Effective mass along ∇y from the ground state's density, in a triclinic lattice with space group P1̄

In the infinite continuum, H = −∇² + (∇²√ρ)/√ρ has ground state √ρ, where

ρ = 1 + 0.15 C₁ − 0.3 C₂ − 0.4 C₃
C₁ = cos x
C₂ = cos y
C₃ = cos z

The coordinates are the phases of the reciprocal basis vectors, in which ∇² = ∂x² + 0.5∂x∂y + 0.25∂x∂z + 1.25∂y² + 0.75∂y∂z + 1.5∂z². For small k along ∇y the lowest band is φ|k|². Bound φ = m/m*, which is also a mean-field condensate's superfluid fraction at this density.

Bounds are rounded outwards (lower ones down, upper ones up). Percentages come from the printed numbers.

For periodic u, the state √ρ exp(iκ(y + u)) has energy κ²J, where J = ⟨ρ|∇(y + u)|²⟩ is a mean over the cell. The best u is exact to order κ², so φ = min J/1.25. Term by term, 0.15 ≤ ρ ≤ 1.85, so φ ≥ 0.15. By Cauchy–Schwarz, any conserved current also gives a lower bound. A uniform one gives φ ≥ 1/⟨1/ρ⟩ ≥ 0.82. At fixed y, ρ averages to 1 − 0.3 cos y, so the best u(y) gives the harmonic mean of that, φ ≤ 0.954.

Any u has a residual r = ∇·ρ∇(y + u), and correcting it would lower J by exactly ⟨r (−∇·ρ∇)⁻¹ r⟩. Replacing ρ there by its extremes puts the minimum between J − R/0.15 and J − R/1.85, where R = ⟨r (−∇²)⁻¹ r⟩. These twelve waves are needed, with −∇²f = tf:

wave | t | mean square
f₁ = sin x | 1 | 1/2
f₂ = sin y | 1.25 | 1/2
f₃ = sin z | 1.5 | 1/2
f₄ = sin(x − y) | 1.75 | 1/2
f₅ = sin(y − z) | 2 | 1/2
f₆ = sin(x − z) | 2.25 | 1/2
f₇ = sin(x + y) | 2.75 | 1/2
f₈ = sin(x + z) | 2.75 | 1/2
f₉ = sin(y + z) | 3.5 | 1/2
f₁₀ = sin 2x | 4 | 1/2
f₁₁ = sin 2y | 5 | 1/2
f₁₂ = sin 2z | 6 | 1/2

∇y·∇C₁ = −0.25 f₁, ∇y·∇C₂ = −1.25 f₂ and ∇y·∇C₃ = −0.375 f₃. So u = 0 has r = −0.0375 f₁ + 0.375 f₂ + 0.15 f₃ and R = 0.0375²×(1/2)/1 + 0.375²×(1/2)/1.25 + 0.15²×(1/2)/1.5 ≈ 0.06445, giving 0.656 ≤ φ ≤ 0.973, which gains nothing from below. Next vary u in f₁, f₂ and f₃.

−∇·(C₁∇f₁) = f₁₀
−∇·(C₂∇f₁) = (3/8) f₄ + (5/8) f₇
−∇·(C₃∇f₁) = (7/16) f₆ + (9/16) f₈
−∇·(C₁∇f₂) = −(1/2) f₄ + (3/4) f₇
−∇·(C₂∇f₂) = (5/4) f₁₁
−∇·(C₃∇f₂) = (7/16) f₅ + (13/16) f₉
−∇·(C₁∇f₃) = −(11/16) f₆ + (13/16) f₈
−∇·(C₂∇f₃) = −(9/16) f₅ + (15/16) f₉
−∇·(C₃∇f₃) = (3/2) f₁₂

With coefficients c₁, c₂ and c₃, J = 1.25 + 0.0375 c₁ − 0.375 c₂ − 0.15 c₃ + 0.5 c₁² + 0.625 c₂² + 0.75 c₃². Near its minimum, u = −0.04 f₁ + 0.3 f₂ + 0.1 f₃ has J ≈ 1.1856 and
r = 0.0025 f₁ + 0.018 f₄ + 0.035625 f₅ + 0.0033125 f₆ − 0.04125 f₇ − 0.0211875 f₈ + 0.125625 f₉ + 0.006 f₁₀ + 0.1125 f₁₁ + 0.06 f₁₂.
Then R ≈ 0.00463 (its largest parts being 49% from f₉, 27% from f₁₁ and 6.9% from f₅), so 0.923 ≤ φ ≤ 0.947. The best u has the symmetry of ∇y·∇ρ, and all such waves up to a cutoff give:

symmetrized waves in u | J/1.25 ≤ | φ ≥ | φ ≤ | width/(1 − φ) | time
3 with t ≤ 1.5 | 0.949 | 0.923 | 0.947 | 43% | 0.8 ms
9 with t ≤ 2.75 | 0.948 | 0.926 | 0.947 | 37% | 0.7 ms
20 with t ≤ 5.25 | 0.9446 | 0.9404 | 0.9443 | 6.9% | 5 ms
45 with t ≤ 9 | 0.94386 | 0.94309 | 0.94380 | 1.3% | 1 ms
100 with t ≤ 15.25 | 0.94372 | 0.94353 | 0.94371 | 0.32% | 6 ms
222 with t ≤ 26.25 | 0.943678 | 0.943655 | 0.943677 | 0.039% | 8 ms
495 with t ≤ 44.75 | 0.9436725 | 0.9436705 | 0.9436723 | 0.0032% | 20 ms

So 1.0596898 ≤ m*/m ≤ 1.0596920. Second order in ρ − 1 gives 1 − 0.06445/1.25, which is provably too high, by about 8.5% of 1 − φ. Along ∇x, φ lies in [0.9844, 0.9845], so that direction is lighter. Along ∇z, φ lies in [0.9084, 0.9085], so that direction is heavier.

Changing the modulation gives:

ρ | second order | certified φ
1 + 0.075 C₁ − 0.15 C₂ − 0.2 C₃ | 0.9871 | [0.9868, 0.9869]
1 − 0.3 C₂ − 0.4 C₃ | 0.9490 | [0.9449, 0.9450]
1 + 0.15 C₁ − 0.4 C₃ | 0.9934 | [0.9930, 0.9931]
1 + 0.15 C₁ − 0.3 C₂ | 0.9544 | [0.9529, 0.9530]